Using the spin of an open shell in a 2-RDM bound: 7 electrons in 6 orbitals of the aminomethyl radical with its H3–C–N–H5 dihedral at 150°

The aminomethyl radical (CH₄N, SMILES [CH2]N), turned about its C–N bond so that the dihedral H3–C–N–H5 is 150° (from 41°). Bond lengths in Å: C–H3 1.07; N–H6 1.01. We keep 7 electrons in 6 localized ROHF/def2-SVP orbitals of the doublet, and freeze the other 10. Filled in the mean field: 1 = σ(N–H6), 2 = σ(C–H3), 3 = sp(N). Half filled: 4 = p(C). Empty: 5 = σ*(N–H6), 6 = σ*(C–H3).

H = Σ h_pq E_pq + ½ Σ (pq|rs)(E_pq E_rs − δ_qr E_ps), where E_pq = a_p†a_q + b_p†b_q, and a and b annihilate up and down electrons. Our bounds are for this finite model, defined by these rounded integrals, with h_pq = h_qp, (pq|rs) = (qp|rs) = (rs|pq) and all others zero. Repulsion integrals under 8 were replaced by their mean field. All energies are in millihartree.
h11 = −3360, h22 = −2892, h33 = −3006, h44 = −2448, h55 = −2292, h66 = −1985, h12 = −4, h13 = −102, h14 = 8, h15 = −386, h23 = −36, h24 = −3, h26 = −235, h34 = 18, h35 = −37, h36 = 48, h45 = −18, h46 = 1, h56 = −19
(11|11) = 754, (11|22) = 249, (11|33) = 534, (11|44) = 292, (11|55) = 671, (11|66) = 254, (22|22) = 711, (22|33) = 277, (22|44) = 465, (22|55) = 238, (22|66) = 642, (33|33) = 677, (33|44) = 314, (33|55) = 508, (33|66) = 281, (44|44) = 552, (44|55) = 278, (44|66) = 461, (55|55) = 660, (55|66) = 242, (66|66) = 636
(13|13) = 42, (14|14) = 18, (15|15) = 163, (24|24) = 39, (26|26) = 151, (34|34) = 9, (35|35) = 27, (45|45) = 11, (46|46) = 27
(11|13) = 15, (11|14) = 64, (11|15) = 58, (11|24) = −11, (11|26) = 32, (11|34) = −23, (11|35) = 18, (11|36) = −26, (11|45) = −24, (11|46) = −8, (22|14) = −32, (22|15) = 23, (22|23) = −15, (22|26) = 9, (22|34) = 23, (22|36) = 20, (22|45) = 28, (22|46) = 14, (33|13) = 34, (33|14) = 16, (33|15) = 136, (33|23) = 8, (33|26) = 36, (33|34) = −42, (33|35) = 8, (33|36) = −36, (44|13) = −12, (44|14) = −40, (44|15) = 31, (44|24) = 25, (44|26) = 102, (44|34) = 26, (44|36) = 9, (44|45) = 32, (55|13) = 12, (55|14) = 57, (55|15) = 27, (55|24) = −9, (55|26) = 29, (55|34) = −24, (55|35) = 14, (55|36) = −25, (55|45) = −29, (66|14) = −32, (66|15) = 27, (66|23) = −12, (66|34) = 22, (66|36) = 21, (66|45) = 28, (66|46) = 9
(13|15) = 8, (13|35) = 26, (14|15) = −10, (14|26) = −10, (14|45) = −10, (15|26) = 8, (15|34) = −11, (15|36) = −11, (15|45) = 27, (23|26) = 9, (24|26) = 10, (24|46) = 25, (26|45) = 9, (26|46) = −10

How cheaply can we narrow the window on the energy E of the lowest doublet, and how much comes from its spin alone? The variational 2-RDM (two-electron reduced density matrix) lower bound, or bootstrap, is a semidefinite program. Its unknowns are the one- and two-body moments (expectation values), and it minimizes ⟨H⟩ under conditions that the true state meets. The moments that it finds, the minimizer, need not be those of any state. They can be taken real, and averaged over spin rotations. For an open shell, averaging over rotations makes the program smaller but the bound weaker. We start with the sum rules ⟨N⟩ = 7, ⟨E_pq N⟩ = 7⟨E_pq⟩ and ⟨S²⟩ = ¾, and with ⟨O†O⟩ ≥ 0 for every O that removes two electrons (the P condition), adds two (Q) or moves one (G). Our plan from the start is to take the state with Sz = S in place of the average over rotations. In the first step we compare that with some cheap conditions, and then we set a target for the gap. At each later step we try further conditions, going on to larger ones, up to a limit, if none gains much. We shortlist them by their results, and from that list keep the cheapest that meets the target, or else the cheapest that gains at least half as much as the best.

For orbital 1, say, α1 = a1†a1, β1 = b1†b1, α1′ = 1 − α1, n1 = E11, m1 = 2 − n1, S1 is its spin, and z1 and s1 project on zero and single occupation. A configuration lists the number of electrons in each orbital. The upper bound comes from a trial state, here the lowest doublet eigenvector, at −12620.223. Its main configurations, with their weights rounded down, are 222100 98.2%, 022120 0.71%, 202102 0.71%, 212101 0.18%, 122020 0.03%, 122110 0.02%. Numbers are computed in floating point unless they are called proved. Proved bounds are rounded outwards. Unproved energies and gains can be off by 1 in their last digit, as we round them so that they add up. Working uses the printed numbers, an expectation value given without working uses the unrounded moments, and a 0 may be a small number rounded.

Step 1. P, Q and G give −12622.662, which leaves a gap of 2.439. We show a few of the moments, rounded, in units of 10⁻⁵. We mostly pick ones that differ a lot from the trial state's, or that a test below depends on.
moment | meaning | trial state | minimizer
z2 | σ(C–H3) empty | 724 | 902
m2n5 | holes in σ(C–H3) times electrons in σ*(N–H6) | 36 | 1156
n5n6 | electrons in σ*(N–H6) times electrons in σ*(C–H3) | 48 | 1162
S1·S2 | spin correlation of σ(N–H6) and σ(C–H3) | 0 | 1
S2·S4 | spin correlation of σ(C–H3) and p(C) | −89 | 71
E62 | an electron from σ(C–H3) to σ*(C–H3) | −69 | −119
E42E64 | electrons from σ(C–H3) to p(C) and from p(C) to σ*(C–H3) | −5618 | −7979
Against the trial state, the minimizer changes the terms of H that move no electrons by +2.96. Among the others, it saves most on moving an electron from σ(C–H3) to σ*(C–H3) (−1.26), then a pair from σ(C–H3) to σ*(C–H3) (−1.05), then an electron from σ(N–H6) to σ*(N–H6) (−0.64).

In this step we search separately for inequalities that involve the total spin, and reserve up to two numbered tests for them, even if other kinds of test promise more. To find the other numbered tests, we scan thousands of simple inequalities and equations at the minimizer, and pick a few that it breaks, favouring short ones with a large estimated gain.

(1) While σ(C–H3) holds one electron, the other orbitals have spin 0 or 1, to make ½ in all. Then S2·S = ½(S² + S2² − (S − S2)²) is ¾ or −¼. So S2·S ≤ ¾ s2.
⟨S2·S⟩ = ⟨¾ s2 + S1·S2 + S2·S3 + S2·S4 + S2·S5 + S2·S6⟩ = ¾(19) + 1 + (−6) + 71 + 0 + 3 ≈ 83
⟨¾ s2 − S2·S⟩ = ¾(19) − 83 ≈ −69, which is impossible. The trial state gives 55. Mixing in 69/124 ≈ 56% of the trial state would repair it, so alone it can close at most that much of the gap.

Erdahl's T2 condition is ⟨O†O + OO†⟩ ≥ 0 for any sum O of products of a creator followed by two annihilators. The three-body terms cancel.
(2) This tests the amplitude for moving an electron from σ(C–H3) to σ*(C–H3) with the T2 operators u = b2†a2b4, v = b2†a4b6 and w = a6†a2a4, writing (u,v) for ⟨u†v + vu†⟩.
(u,u) = ⟨α2β2′β4 + α2′β2β4′⟩ = ⟨α2′ − α2′β2′ − α2′β4 + β2′β4⟩ = 911 − 902 − 481 + 434 = −38, which is already impossible
(v,v) = ⟨β2′α4β6 + β2α4′β6′⟩ = ⟨1 − β2′ − α4 − β6 + β2′α4 + β2′β6 + α4β6⟩ = 100000 − 911 − 50042 − 920 + 481 + 907 + 446 = 49961
(w,w) = ⟨α2α4α6′ + α2′α4′α6⟩ = ⟨α4 − α2′α4 + α2′α6 − α4α6⟩ = 50042 − 434 + 907 − 462 = 50053
(u,v) = ⟨a4†b6†b4a2⟩ = −2687
(u,w) = ⟨a6†b4†b2a4⟩ = −2687
(v,w) = ⟨−a6†b6†b2a2⟩ = 8775
For O = 20u + v + w, (O,O) = 400(−38) + 49961 + 50053 + 40(−2687) + 40(−2687) + 2(8775) = −112596, which is impossible. The trial state gives 30571. So alone it can close at most 112596/143167 ≈ 79% of the gap.

T1 is like T2, but for products of three annihilators.
(3) This tests the amplitude for moving an electron from σ(C–H3) to σ*(C–H3) with the T1 operators u = a2b4a6, v = a2b2a4 and w = a4a6b6.
(u,u) = ⟨α2β4α6 + α2′β4′α6′⟩ = ⟨α2′ − α2′β4 − α2′α6 + β4α6⟩ = 911 − 481 − 907 + 446 = −31, which is already impossible
(v,v) = ⟨α2β2α4 + α2′β2′α4′⟩ = ⟨α4 + α2′β2′ − α2′α4 − β2′α4⟩ = 50042 + 902 − 434 − 481 = 50029
(w,w) = ⟨α4α6β6 + α4′α6′β6′⟩ = ⟨1 − α4 − α6 − β6 + α4α6 + α4β6 + α6β6⟩ = 100000 − 50042 − 920 − 920 + 462 + 446 + 910 = 49936
(u,v) = ⟨a6†b4†b2a4⟩ = −2687
(u,w) = ⟨−a4†b6†b4a2⟩ = 2687
(v,w) = ⟨a6†b6†b2a2⟩ = −8775
For O = 20u + v − w, (O,O) = 400(−31) + 50029 + 49936 + 40(−2687) − 40(2687) − 2(−8775) = −109845, which is impossible. The trial state gives 16112.

T2′ extends T2 by letting each of its two squares add its own single annihilators, on any of the same orbitals, to O. Braces limit O to some orbitals. We can ask that a few orbitals have a positive reduced density matrix, with only the electron numbers and spins that the other orbitals can complete. Its higher moments are new unknowns, shared with any other condition on those orbitals.
A condition's cost is its number of Lagrange multipliers: one for an equation or inequality, and r(r + 1)/2 for each spin block with r rows, which makes 2034 for P, Q and G. Its least eigenvalue is that of its matrix at the current minimizer, in the moments' units, with a row for each distinct product of operators. Its gain is the rise in the bound when we add it and solve again. A density matrix has a row for each allowed state. Higher moments are chosen to make the least eigenvalue as large as possible, even where kept conditions share them.
Instead of averaging over rotations, we can take the member |ψ⟩ of the multiplet with Sz = S. Its up and down moments are then separate unknowns, the sum rules say that N↑ − 4, N↓ − 3 and S₊ = Σ a_p†b_p annihilate it, and each block has one change in Sz instead of one spin.
To search for good orbitals for a type of condition, we estimate the gains of many choices, solve with up to three of the most promising, and list the best. Other candidates may just take the orbitals of a numbered test. In all we solve with 14 conditions, and list 8.
condition | cost | least eigenvalue | gain
(2) alone | 1 | – | 0.335
(3) alone | 1 | – | 0.667
(1) alone | 1 | – | 0.016
(1) for every choice of orbitals | 6 | – | 0.032
T2 on {2,4} | 39 | −104 | 0.033
T2′ on {2,4} | 81 | −105 | 0.038
density matrix of {2,4,6} | 104 | −45 | 1.356
P, Q and G for Sz = S | 5772 | – | 2.050
Taking Sz = S gains most in this table, but we put a low cap on the others' cost. Adding all of T1 instead would gain 1.930 at a cost of 2695. As planned, we take Sz = S from now on, and the gap falls to 0.389. We set a target of 0.03.

Step 2.
moment | meaning | trial state | minimizer
m2n5 | holes in σ(C–H3) times electrons in σ*(N–H6) | 36 | 828
m3n5 | holes in sp(N) times electrons in σ*(N–H6) | 135 | 195
α4 − β4 | spin density of p(C) | 99637 | 99599
α6 − β6 | spin density of σ*(C–H3) | 133 | 148
E51E63 | electrons from σ(N–H6) to σ*(N–H6) and from sp(N) to σ*(C–H3) | 2122 | 3052

(4) X = β1′ + α3′ − β5 takes integer values, so X(X − 1) ≥ 0.
⟨½X(X − 1)⟩ = ⟨β5 + β1′α3′ − β1′β5 − α3′β5⟩ = 823 + 13 − 803 − 41 = −8, which is impossible. The trial state gives 2.

(5) In a doublet, the spins of σ(N–H6) and σ*(N–H6) are correlated equally along every axis, since 3 S1z S5z − S1·S5 has spin 2, which can't couple ½ to ½.
⟨3 S1z S5z − S1·S5⟩ = ⟨−½ α1′α5 + ½ β1′α5 + ½ α1′β5 + a1†b5†b1a5 − ½ β1′β5⟩ = −½(763) + ½(802) + ½(730) + 10 − ½(803) = −7, which is impossible.

Three sets in braces give the orbitals for each of O's three factors. Spin-resolved P, Q and G count only the part of O|ψ⟩ whose spin equals its Sz = M ≥ 0. With O′ = [S₊, O] and O″ = [S₊, O′], its squared norm is ⟨O†O⟩ − ⟨O′†O′⟩/(2M + 2) + ⟨O″†O″⟩/(2(2M + 2)(2M + 3)). The quadrupole sum rules say that all two-body operators of spin 2 have zero expectation in a doublet.
We solve with 14 conditions, and list 10.
condition | cost | least eigenvalue | gain
density matrix of {5,6} | 26 | – | 0.001
(4) for every choice of orbitals | 60 | – | 0.014
T1 on {1,3,5} | 92 | −15 | 0.049
quadrupole sum rules | 120 | – | 0.063
T1 on {3}{1,4}{4,5} | 122 | −15 | 0.030
density matrix of {1,3,5} | 218 | – | 0.056
T2 on {5}†{4,5}{1,4,6} | 302 | −88 | 0.008
spin-resolved Q | 786 | −8.4 | 0.010
spin-resolved P | 786 | −23 | 0.005
spin-resolved G | 3294 | −99 | 0.100
We keep the quadrupole sum rules, and the gap falls to 0.326.

Step 3.
moment | meaning | trial state | minimizer
m2n5 | holes in σ(C–H3) times electrons in σ*(N–H6) | 36 | 878
m3n5 | holes in sp(N) times electrons in σ*(N–H6) | 135 | 179
α2 − β2 | spin density of σ(C–H3) | 130 | 141
α4 − β4 | spin density of p(C) | 99637 | 99601
E51E63 | electrons from σ(N–H6) to σ*(N–H6) and from sp(N) to σ*(C–H3) | 2122 | 2959

(6) X = β1′ + β3′ − β5 takes integer values, so X(X − 1) ≥ 0.
⟨½X(X − 1)⟩ = ⟨β5 + β1′β3′ − β1′β5 − β3′β5⟩ = 821 + 17 − 797 − 51 = −10, which is impossible. The trial state gives 0.1.

We solve with 30 conditions, and list 12. From a long list like this one we also drop some at random, but never the best of all.
condition | cost | least eigenvalue | gain
(6) for every choice of orbitals | 20 | – | 0.021
T1 on {1,3,5} | 92 | −9.2 | 0.028
T1 on {2,4}{4,6}{4,5,6} | 326 | −36 | 0.031
T1 on {1,3,4,5} | 620 | −17 | 0.066
spin-resolved Q | 786 | −8.8 | 0.018
spin-resolved P | 786 | −12 | 0.002
T2 on {1,2,4}†{2,4,6}{2,4,6} | 1422 | −40 | 0.029
T2′ on {1,4,5} | 1896 | −48 | 0.024
T1 on {4,5}{1,2,5}{3,4,6} | 1962 | −57 | 0.050
T1 on {1,2,4,5,6} | 2660 | −95 | 0.090
spin-resolved G | 3294 | −37 | 0.065
T2 on {1,4,5,6}†{3,5}{1,3,4,5} | 5112 | −58 | 0.034
The last addition has raised the gain of spin-resolved Q from 0.010 to 0.018. We keep T1 on {1,3,4,5}, and the gap falls to 0.260.

Step 4. The unit is now 10⁻⁴.
moment | meaning | trial state | minimizer
m2n5 | holes in σ(C–H3) times electrons in σ*(N–H6) | 4 | 78
n5n6 | electrons in σ*(N–H6) times electrons in σ*(C–H3) | 5 | 78
α3 − β3 | spin density of sp(N) | 1 | 2
α4 − β4 | spin density of p(C) | 9964 | 9961
E51E63 | electrons from σ(N–H6) to σ*(N–H6) and from sp(N) to σ*(C–H3) | 212 | 273
Against the trial state, the minimizer changes the terms of H that move no electrons by +0.387. Among the others, it saves most on moving two electrons from σ(N–H6) and sp(N) to σ*(N–H6) and σ*(C–H3) (−0.133), then two electrons from σ(N–H6) and σ(C–H3) to p(C) and σ*(C–H3) (−0.117), then two electrons from σ(C–H3) and p(C) to σ*(N–H6) and σ*(C–H3) (−0.082).

We solve with 9 conditions, and list 7.
condition | cost | least eigenvalue | gain
density matrix of {1,4,5} | 218 | – | 0.031
density matrices of all pairs | 390 | – | 0.000
spin-resolved P | 786 | −0.84 | 0.002
spin-resolved Q | 786 | −0.73 | 0.010
T1 on {1,2,4,5,6} | 2660 | −7.8 | 0.056
spin-resolved G | 3294 | −3.0 | 0.052
T1 on {2,4,5}{2,4,5,6}{1,3,4,5,6} | 4694 | −7.4 | 0.092
We keep T1 on {1,2,4,5,6}, and the gap falls to 0.204.

Step 5. The unit is now 10⁻⁵.
moment | meaning | trial state | minimizer
m2n5 | holes in σ(C–H3) times electrons in σ*(N–H6) | 36 | 390
n5n6 | electrons in σ*(N–H6) times electrons in σ*(C–H3) | 48 | 406
α3 − β3 | spin density of sp(N) | 10 | 20
α4 − β4 | spin density of p(C) | 99637 | 99619
E51E63 | electrons from σ(N–H6) to σ*(N–H6) and from sp(N) to σ*(C–H3) | 2122 | 2719

We solve with 10 conditions, and list 7.
condition | cost | least eigenvalue | gain
density matrix of {2,3,6} | 218 | – | 0.013
spin-resolved Q | 786 | −3.7 | 0.007
spin-resolved P | 786 | −0.18 | 0.000
T1 on {1,2,3,4,6} | 2660 | −23 | 0.022
spin-resolved G | 3294 | −15 | 0.029
T1 on {2,6}{1,2,3,4,5}{1,3,4,5,6} | 4694 | −26 | 0.072
T1 on {2,4,5}{2,4,5,6}{1,3,4,5,6} | 4694 | −14 | 0.038
We keep T1 on {2,6}{1,2,3,4,5}{1,3,4,5,6}, and the gap falls to 0.132.

Step 6.
moment | meaning | trial state | minimizer
m2n5 | holes in σ(C–H3) times electrons in σ*(N–H6) | 36 | 323
n5n6 | electrons in σ*(N–H6) times electrons in σ*(C–H3) | 48 | 339
α4 − β4 | spin density of p(C) | 99637 | 99622
α6 − β6 | spin density of σ*(C–H3) | 133 | 141
E41E62 | electrons from σ(N–H6) to p(C) and from σ(C–H3) to σ*(C–H3) | 1022 | 1324

We solve with 15 conditions, and list 12.
condition | cost | least eigenvalue | gain
density matrix of {1,4,5} | 218 | – | 0.011
spin-resolved Q | 786 | −1.5 | 0.002
spin-resolved P | 786 | −0.43 | 0.000
T2 on {1,4,5} | 1422 | −0.69 | 0.000
T1 on {1,3,4,5,6} | 2660 | −2.4 | 0.009
spin-resolved G | 3294 | −11 | 0.016
T2 on {1,4,5,6} | 8432 | −5.0 | 0.006
all of T1 | 8610 | −7.0 | 0.023
T2′ on {1,3,4,5,6}†{1,4}{1,4,5,6} | 9770 | −4.7 | 0.020
T2′ on {1,4,5,6} | 9912 | −10 | 0.013
T2 on {1,2,4,5,6}†{2,4,5,6}{1,2,4,5,6} | 31620 | −14 | 0.030
all of T2 | 102132 | −40 | 0.130
We keep all of T2, and the gap falls to 0.002.

That meets the target. All three spin-resolved conditions and the quadrupole sum rules, in place of our additions, would leave 0.253. Leaving out each addition in turn would lose 0.000, 0.000, 0.000, 0.000 and 0.130. So T1 on {2,6}{1,2,3,4,5}{1,3,4,5,6}, the costliest that the target can spare, could now be dropped, which would save 4694 and leave a gap of 0.002. For comparison, P, Q and G for Sz = S would leave 0.135 with all of T1 at a cost of 8610, or 0.002 with all of T2′ at a cost of 109632.

For the conditions that we kept, the Lagrange multipliers write H as a constant plus terms with nonnegative expectation values (a sum-of-squares certificate, too long to print). Rounding them and the trial state, checking in exact arithmetic and rounding the result outwards proves −12620.225 ≤ E ≤ −12620.222.
Evaluating the certificate in the trial state shows where the remaining gap is, rounded so as to add up: 0.002 in all of T2. The other conditions have under 0.001 each.